Weighted clusters for the SU(3) Heisenberg model on the J₁–J₂–J₃ triangular lattice, J = (1, 0.2, 1)

SU(3) spins, each with three colours, sit on the infinite J₁–J₂–J₃ triangular lattice. Its 2D cell has one site (A), and A(1,0) is A shifted by (1,0) cells. Each cell's nine bonds form three symmetry classes:
class 1, J₁ = 1: A–A(1,0), A–A(0,1), A–A(1,−1) (first neighbours, making a connected net)
class 2, J₂ = 0.2: A–A(1,1), A–A(2,−1), A–A(1,−2) (second neighbours, making separate nets)
class 3, J₃ = 1: A–A(2,0), A–A(0,2), A–A(2,−2) (third neighbours, making separate nets)
H = Σ J Pᵢⱼ counts each bond once. Pᵢⱼ swaps two sites' colours. Bound the ground-state energy per site, e.

Bounds are rounded outwards (lower ones down, upper ones up), and a tiny safety margin can shift even round values. Gaps and percentages come from the printed numbers.

Let p₁, p₂, p₃ be the means of ⟨P⟩ over each class. Then e = 3p₁ + 0.6 p₂ + 3p₃. The contents of Young diagrams with at most three rows show 6p₁ + 6p₃ ≥ −2 on a twelve-arm star and 6p₁ + 6p₂ + 6p₃ ≥ −2 on an 18-arm star. Multiplying by 0.4 and 0.1 and summing gives e ≥ −1.0000.

Any state bounds e from above. These repeat a unit along the given cell vectors, perhaps with commuting or disjoint gates on top, so that interval arithmetic can evaluate them on the infinite lattice.
optimized unit | repeated by | e ≤
three unentangled spins | (1,1) (1,−2) | 0.6 + 10⁻⁶
one 9-site cluster | (3,0) (0,3) | 0.2721
one 9-site cluster joined by three 3-site gates | (3,0) (0,3) | 0.1691

For Anderson's cluster bound, spread one cell's total couplings, 3 for p₁, 0.6 for p₂ and 3 for p₃, over the matching terms in a cluster, to make an operator W. Averaged over its symmetry copies, ⟨W⟩ = e in the ground state, so e ≥ λ for its lowest eigenvalue λ. The weights can be tuned, and other terms added with weights that cancel over equivalent places, since neither changes that average. These are five of 38 clusters tried with tuned weights, each the best trade-off of bound and simplicity in its size range, except III, picked as a weaker contrast:
I, a 5-site simplex: A, A(1,0), A(−1,0), A(0,−1), A(1,−2)
II, a 5-site simplex with two of its 30 neighbours: A, A(1,0), A(−1,0), A(0,−1), A(−1,1), A(1,−2), A(−1,2)
III, A with six of its 18 neighbours: A, A(1,0), A(−1,0), A(0,1), A(0,−1), A(1,−1), A(−1,1)
IV, a 5-site simplex with three of its 30 neighbours: A, A(1,0), A(−1,0), A(0,−1), A(−1,1), A(−2,0), A(1,−2), A(−1,2)
V, a 5-site simplex with six of its 30 neighbours: A, A(1,0), A(−1,0), A(0,1), A(0,−1), A(1,−1), A(−1,1), A(2,−1), A(−2,1), A(1,−2), A(−1,2)

The table has certified lower bounds on e, with the number of free weights in brackets. The gap is from a row's best bound to the best trial state's energy, relative to 2.0309, that state's depth below the infinite-temperature energy 2.2.
cluster | sites | bonds by class | equal weights | tuned weights | added pair terms | added three-site terms | gap | seconds
I | 5 | 5+2+3 | −2.7306 | −2.4001 (3) | none free | −2.4001 (4) | 127% | 0.2
II | 7 | 8+5+5 | −1.9173 | −1.4236 (8) | none free | −1.4001 (17) | 77% | 0.6
III | 7 | 12+6+3 | −2.7553 | −2.6283 (1) | none free | −2.6140 (2) | 137% | 0.4
IV | 8 | 9+7+6 | −1.9309 | −1.2012 (11) | −1.2009 (12) | −1.1622 (29) | 66% | 1
V | 11 | 20+12+11 | −1.3133 | −1.0245 (11) | −1.0041 (12) | not run | 58% | 12
On V, tuned weights close 19% of the gap from −1.3133 and added pair terms 1.4%. The 5 sites of I beat the 7 of III by 0.2139.

Number the sites of V from 1 to 11. Each row's terms share its weight evenly.
for | terms | equal weight | mean in a ground state of that W | tuned weight
p₁ | 1–2, 1–3, 1–4, 1–5 | 0.6 | 0.096 | 1.0617
p₁ | 1–6, 1–7 | 0.3 | −0.724 | 0.0422
p₁ | 2–4, 3–5 | 0.3 | 0.066 | 0.4205
p₁ | 2–6, 3–7, 4–7, 5–6 | 0.6 | 0.038 | 0.3408
p₁ | 2–8, 3–9, 4–11, 5–10 | 0.6 | 0.067 | 1.04
p₁ | 6–8, 6–10, 7–9, 7–11 | 0.6 | −0.058 | 0.0948
p₂ | 1–8, 1–9, 1–10, 1–11 | 0.2 | 0.749 | 0.2571
p₂ | 2–5, 3–4 | 0.1 | 0.641 | 0.2998
p₂ | 2–7, 3–6, 4–6, 5–7 | 0.2 | 0.699 | 0.0896
p₂ | 8–10, 9–11 | 0.1 | 0.746 | −0.0465
p₃ | 2–3, 4–5 | 6/11 | −0.824 | 0.4292
p₃ | 2–10, 3–11, 4–9, 5–8 | 12/11 | −0.448 | 1.3079
p₃ | 2–11, 3–10, 4–8, 5–9 | 12/11 | −0.439 | 1.2582
p₃ | 6–7 | 3/11 | −0.780 | 0.0047
Equal weights let p₁ be −0.724 on 1–6 but 0.096 on the equivalent 1–2. Tuning gives these two terms the weights 0.021 and 0.27, and both means become −0.155 in a mixture of the tuned W's lowest states. For the Young diagrams [4,4,3], [5,3,3], [6,3,2], [5,4,2], [7,2,2], W's lowest levels are −1.0245, −1.0245, −0.9447, −0.9442, −0.9121, and no other sector goes below the least of them. With these rounded weights, interval Cholesky factorization proves W ≥ −1.0246, so e ≥ −1.0246. The table's −1.0245 comes from a separate certificate, with the weights tuned to seven decimals.

That optimum still tells apart operators that the lattice makes equivalent. Added terms equalize the set below.
added terms | mean beforehand | weight
P on 2–9, 3–8, 4–10, 5–11 | 0.261 | 0.2175
P on 6–9, 6–11, 7–8, 7–10 | 0.073 | −0.2175
The 14 earlier weights are now 1.0286, −0.0037, 0.5238, 0.326, 1.0641, 0.0612, 0.283, 0.5144, −0.2208, 0.0234, 0.5201, 1.2874, 1.2003, −0.0078. With this rounding, W ≥ −1.0042, so e ≥ −1.0042, a gain of 0.0204. The table's −1.0041 comes from a separate certificate, with the weights tuned to seven decimals.

No cluster here improves on the −1.0000 worked out above. So −1.0000 ≤ e ≤ 0.1691, which is 0.4309 to 1.6000 below the unentangled state's 0.6.
uncertified mean | optimum of cluster V | best trial state | difference × coefficient in e
p₁ | −0.1502 | −0.0812 | 0.2070
p₂ | 0.7681 | 0.8595 | 0.0548
p₃ | −0.3381 | −0.0343 | 0.9114
The last column adds up to 1.1732, which is cluster V's gap.

Retuning cluster IV, without added terms, at other values of J₂ gives these bounds, beside its uncertified means:
J₂ | e ≥ | p₁ | p₂ | p₃
−0.4 | −2.8905 | −0.21 | 0.96 | −0.37
−0.2 | −2.3152 | −0.21 | 0.96 | −0.37
0 | −1.7420 | −0.20 | 0.95 | −0.38
0.4 | −1.0719 | 0.02 | −0.09 | −0.34
0.6 | −1.1330 | 0.02 | −0.12 | −0.33
1 | −1.4908 | 0.20 | −0.41 | −0.29
Used as a trial state at another J₂, the original ground state has energy e + (3p₂)(J₂ − 0.2), which can't be below that row's bound. Since e ≤ 0.1691, J₂ = 1 gives p₂ ≥ (−1.4908 − 0.1691)/2.4 ≥ −0.692.